The spin of four strongly repelling electrons on a seven-site cluster with 11 bonds

The seven sites have one orbital each, and the 11 bonds are 1–2–3–4, 6–7, 1–4, 1–5, 2–4, 2–5, 3–5, 3–6 and 3–7. The Hamiltonian is H = −Σ tᵢⱼhᵢⱼ + U Σ nᵢ↑nᵢ↓, where hᵢⱼ = Σσ (c†ᵢσ cⱼσ + h.c.) hops along a bond. The hopping tᵢⱼ is −1.5 on 2–3, and −1 on the other bonds.

This finite Hubbard model holds four electrons, and E(S) is its lowest energy with total spin S. Which spin does the ground state have at large U, and from which U on can that be proved?

Each U that suffices for the proof is rounded up, as are bounds marked ≤. Ratios come from the printed numbers.

The one-electron levels are −2.32540, −1.47377, −1, −0.39160, 0, 1.52413 and 3.66664. The fully polarized state fills the lowest four, for an energy of −5.1908 at any U. Let T be the hopping, P project on states with no doubly occupied site, and Q = 1 − P. At U = ∞ only PTP is left.

S | multiplets in P | in Q | lowest of T | lowest of PTP
0 | 70 | 126 | −7.5983 | −5.4024
1 | 105 | 105 | −7.1246 | −5.5005
2 | 35 | 0 | −5.1908 | −5.1908

The triplet wins at U = ∞, and since that state feels no repulsion, its energy E* ≈ −5.5005 is an upper bound at every U. For another spin, let γ be the height of PTP above E*, and κ the depth of T below E*, so that Q(H − E*)Q ≥ U − κ. With B = QTP, the Schur complement shows that this spin lies above E* once U > κ + ‖B(PTP − E*)⁻¹B†‖, and more crudely once U > κ + ‖B‖²/γ. For S = 0 the crude value is about 2.0978 + 24.36/0.0981. Keeping all of QHQ gives the exact U at which the spin passes E*. Each value is rounded up and verified (0.03 s in all), and covers every larger U. S = 2 has no states in Q, and stays above E*.

S | κ | γ | ‖B‖² | U that suffices: crude | with the resolvent | with all of QHQ
0 | 2.0978 | 0.0981 | 24.36 | 251 | 52.1 | 47.1

So the ground state is a triplet for every U ≥ 47.1. The crude test asks for 5.3 times that, and the resolvent for 1.11 times. The triplet's own energy is lower at finite U, and an upper bound found at one U holds for all smaller U. Using it in place of E* extends the proof a step at a time.

from U | E(1) ≤ | first other spin to reach it | proved down to U
47.1 | −5.5807 | 0 | 25.2
25.2 | −5.6476 | 0 | 17.8
17.8 | −5.7049 | 0 | 14.1
14.1 | −5.7540 | 0 | 11.9
11.9 | −5.7961 | 0 | 10.4
10.4 | −5.8335 | 0 | 9.27
9.27 | −5.8684 | 0 | 8.42
8.42 | −5.8998 | 0 | 7.75

Together these prove S = 1 for all U ≥ 7.75, where we stop. Uncertified values of E(S) − E*, for the spins that depend on U, are:

U | S = 0 | S = 1
1 | −1.358 | −1.271
2 | −1.012 | −1.016
5 | −0.586 | −0.601
10 | −0.307 | −0.345
20 | −0.122 | −0.183
50 | 0.006 | −0.076
100 | 0.051 | −0.038

Other electron numbers N < 7 go the same way. Near ties at U = ∞ are left undecided.

N | E* | other S | κ | γ | ‖B‖² | U with the resolvent | with all of QHQ
2 | −3.7992 (S = 1) | 0 | 0.8516 | 0.2193 | 18.21 | 17.5 | 12.8
3 | −4.7992 (S = 3/2) | 1/2 | 1.3254 | 0.1519 | 19.68 | 19.5 | 15.1
5 | −5.1908 (S = 5/2) | 1/2 | 3.4075 | 0.3200 | 25.35 | 28 | 22.5
5 | the same | 3/2 | 2.3254 | 0.1614 | 19.34 | 28.7 | 24.4
6 | −3.667 (S = 1, 2 or 3, within 0.01) | – | – | – | – | – | –